Hydrogen in a hard sphere with a magnetic field

In atomic units and without spin, H = ½(p + A)² − 1/r, with A = ½(−y, x, 0), in the continuum ball r < 2, with ψ = 0 at its wall. Enclose E, the lowest level with L_z = −2 and even parity in z. Levels are counted within that sector.

Bounds are rounded outwards (lower ones and floors down, upper ones up). Gaps come from the printed numbers.

Split off U = 0.125(x² + y²), which is at least 0 in the ball. The rest, including ½L_z, separates, and local energies bound its first levels:
level | orbital | at least
1 | 3d | 2.327
2 | 5g | 6.646
3 | 4d | 8.314

Try f = r²(2 − r)Y(2, −2), where Y(ℓ, m) are normalized spherical harmonics with Condon–Shortley signs.
  (x² + y²)Y(2, −2) = r²[(6/7)Y(2, −2) − (2√3/21)Y(4, −2)], and ⟨r²⟩ = 112/55.
With ⟨½p²⟩ = 9/2 and ⟨1/r⟩ = 3/4, E ≤ 4.5 − 0.75 − 1 + 12/55 ≤ 2.969, and the variance is 8.909. Temple's bound E ≥ ⟨H⟩ − variance/(ρ − ⟨H⟩) needs a floor ρ under level 2 but above ⟨H⟩, and 6.646 is one.

With ρ = 6.646 as the floor for level 2, the single function f gives about 2.9682 − 8.909/3.678, so E ≥ 0.5. Two orthogonal functions, each normalized, do better:
function | row of H | row of H² | coefficient
r²(2 − r)Y(2, −2) | 2.9682, 1.8883 | 17.7196, 48.6343 | 30
r²(2 − r)(r − 7/5)Y(2, −2) | 1.8883, 10.3244 | 48.6343, 214.7581 | −7
That mixture has ⟨H⟩ ≈ 2384.1896/949 ≈ 2.5123, ⟨H²⟩ ≈ 6044.3809/949 ≈ 6.3692 and variance 0.0575, so 2.498 ≤ E ≤ 2.513.

Lehmann's lower bound is Temple's for the best mixture. Here it and Ritz's upper bound use polynomials in r, x, y and z that vanish at the wall, and Δ ≈ 4.29 is the distance to level 2.
degree | functions | Lehmann from 6.646 | Ritz | gap/Δ | seconds, given the matrices
3 | 1 | 0.5 | 3.0 | 0.58 | 0.003
4 | 2 | 2.498 | 2.512 | 0.0033 | 0.004
5 | 4 | 2.498 | 2.512 | 0.0033 | 0.003
6 | 6 | 2.509021 | 2.509119 | 2.3e-5 | 0.004
7 | 9 | 2.509078 | 2.509115 | 8.6e-6 | 0.004
9 | 16 | 2.509112375 | 2.509112409 | 7.9e-9 | 0.004

The best function has ⟨x² + y²⟩ ≈ 1.44 (f has 1.75), and its largest weights are 0.999923 on Y(2, −2) and 7.7e-5 on Y(4, −2) (uncertified).

Scaling the applied field:
factor | steps in s | level 2's floor before | after | lower | upper
0.1 | 0 | 7.546 | 7.546 | 3.22933 | 3.22934
0.3 | 0 | 7.346 | 7.346 | 3.04395 | 3.04396
0.7 | 0 | 6.946 | 6.946 | 2.71681 | 2.71682
1 | 0 | 6.646 | 6.646 | 2.50911 | 2.50912
1.3 | 0 | 6.346 | 6.346 | 2.33295 | 2.33296